Exactly solvable pieces for the spin-1/2 Heisenberg model on a bond-depleted body-centred cubic lattice, J = (1, 2/3, 1/2)

Spins 1/2 sit on an infinite body-centred cubic lattice with 1/3 of its bonds removed. Its 3D cell has six sites (A1 to A4, B1, B2), and A2(1,1,0) is A2 shifted by (1,1,0) cells. Each cell's 16 bonds form three symmetry classes:
class 1, J₁ = 1: A1–A2, A1–A2(1,1,0), A3–A4, A3–A4(1,−1,0) (making chains)
class 2, J₂ = 2/3: A1–B1, A1–B1(1,1,0), A2–B2, A2–B2(1,1,0), A3–B1, A3–B1(1,−1,0), A4–B2(1,0,1), A4–B2(0,1,1) (making sheets)
class 3, J₃ = 1/2: A1–A2(1,0,0), A1–A2(0,1,0), A3–A4(1,0,0), A3–A4(0,−1,0) (making chains)
H = Σ J Sᵢ·Sⱼ counts each bond once, with ħ = 1. Bound the ground-state energy per site, e.

Decimal bounds are rounded outwards (lower ones down, upper ones up). Gaps and percentages come from the printed numbers.

Let cₖ be the mean of ⟨S·S⟩ over class k. The classes have 2/3, 4/3 and 2/3 bonds per site, so e = (2/3)c₁ + (8/9)c₂ + (1/3)c₃. An operator inequality on a small piece, averaged over its symmetry copies, constrains c₁, c₂ and c₃ in any state. Minimizing e under such constraints gives a lower bound. A piece's sites are numbered as listed, and a sum of spins shares its letter with its quantum number.

Single bonds allow −3/4 ≤ c₁, c₂, c₃ ≤ 1/4, so e ≥ −17/12, with the optimum c = (−3/4, −3/4, −3/4).

Stars.
(a) On the four-arm star {B1, A1, A3, A1(−1,−1,0), A3(−1,1,0)}, K = S₂+S₃+S₄+S₅ and T = S₁+K give S₁·K = (1/2)T(T+1) − (1/2)K(K+1) − 3/8, with minimum −3/2 at (K, T) = (2, 3/2) (next −1 at (1, 1/2), then 0 at (0, 1/2)). Its four bonds of class 2 give 4c₂ ≥ −3/2, which the last optimum's −3 violates.
(b) The four-arm star {A1, A2, B1, A2(1,1,0), B1(1,1,0)} has the levels of (a). Its bonds 1–2, 1–4 (class 1) and 1–3, 1–5 (class 2) give 2c₁ + 2c₂ ≥ −3/2, which the last optimum's −3 violates.
(c) On the six-arm star {A1, A2, B1, A2(1,0,0), A2(0,1,0), A2(1,1,0), B1(1,1,0)}, K = S₂+…+S₇ and T = S₁+K give S₁·K = (1/2)T(T+1) − (1/2)K(K+1) − 3/8, with minimum −2 at (K, T) = (3, 5/2) (next −3/2 at (2, 3/2), then −1 at (1, 1/2)). Its bonds 1–2, 1–6 (class 1), 1–3, 1–7 (class 2) and 1–4, 1–5 (class 3) give 2c₁ + 2c₂ + 2c₃ ≥ −2, which the last optimum's −9/2 violates.
By (a), (b) and (c), e = (1/18)(4c₂) + (1/6)(2c₁ + 2c₂) + (1/6)(2c₁ + 2c₂ + 2c₃) ≥ −1/12 − 1/4 − 1/3 = −2/3, now at c = (−3/8, −3/8, −1/4).

Complete multipartite pieces.
(d) On the square {A1, A1(1,0,0), A2(1,0,0), A2(1,1,0)} (opposite corners first), K = S₁+S₂, L = S₃+S₄ and T = K+L give K·L = (1/2)T(T+1) − (1/2)L(L+1) − (1/2)K(K+1), with minimum −2 at (K, L, T) = (1, 1, 0) (next −1 at (1, 1, 1)). Its bonds 1–4, 2–3 (class 1) and 1–3, 2–4 (class 3) give 2c₁ + 2c₃ ≥ −2, which the last optimum's −5/4 satisfies.
They gain nothing, as c = (−3/8, −3/8, −1/4) still satisfies both inequalities kept for these pieces. The other is 2c₁ + 2c₂ ≥ −2, from equal weights on the square {A1, A1(1,1,0), A2(1,1,0), B1(1,1,0)} (opposite corners first).

Trial states give upper bounds.
Put A2, A4 and B1 down and A1, A3 and B2 up in every cell. Then 4 of 4, 8 of 8 and 4 of 4 bonds are antiparallel, so c = (−1/4, −1/4, −1/4) and e ≤ −17/36 < −0.4722.
On each antiparallel bond, with i up and j down, now apply exp(−2iθ SˣᵢSʸⱼ), and write s = sin θ, u = cos θ. These gates commute, and a partner of spin S shortens a site's mean spin by u^(2S). Summing 2S over a site's partners gives m = 6 (A1, A2, A3, A4) and 4 (B1, B2). With g = uᵐ⁻¹, a gated bond's ⟨S·S⟩ is multiplied by gᵢgⱼ + s(gᵢ + gⱼ):
  c₁ = −(1/4)u¹⁰ − (1/2)su⁵
  c₂ = −(1/4)u⁸ − (1/4)su³ − (1/4)su⁵
  c₃ = −(1/4)u¹⁰ − (1/2)su⁵
At s = 0.19, c ≈ (−0.29467, −0.30409, −0.29467) and e ≤ −0.5649.

Each row keeps the pieces above it, except in the last column. Gaps run from the exact fractions above to the −0.5649 of the gated state, relative to its magnitude.
pieces added | inequalities kept for these pieces (the strongest for each left side) | e ≥ | gap | e ≥ from these and single bonds
single bonds | 6 | −1.4167 | 151% | −1.4167
stars | 16 | −0.6667 | 18% | −0.6667
complete multipartite pieces | 2 | −0.6667 | 18% | −1.0834
The last column also rests on:
  for complete multipartite pieces, e = (5/9)c₂ + (1/6)(2c₁ + 2c₃) + (1/6)(2c₁ + 2c₂) ≥ −5/12 − 1/3 − 1/3 = −13/12
Of the inequalities kept in all rows together, 13 aren't printed above, as no bound in the table needs them.

So −0.6667 ≤ e ≤ −0.5649. The gated state leaves slack 0.2836 in (a), 0.3025 in (b) and 0.2131 in (c). Multiplied by 1/18, 1/6 and 1/6, that is 15%, 50% and 35% of the gap of 0.1018. With e ≤ −0.5649, single bonds and the lettered inequalities force c₁ ≤ −0.069; −0.375 ≤ c₂ ≤ 0.021; −0.556 ≤ c₃ ≤ 0.056.

Varying J₂ alone also uses:
  2c₁ + c₃ ≥ −5/4, from equal weights on the three-arm star {A1, A2, A2(1,0,0), A2(1,1,0)}
The bound is then a broken line:
J₂ | optimal c | e ≥
0 to 1/2 | (−1/2, −1/4, −1/4) | −5/12 − (1/3)J₂
1/2 to 2 | (−3/8, −3/8, −1/4) | −1/3 − (1/2)J₂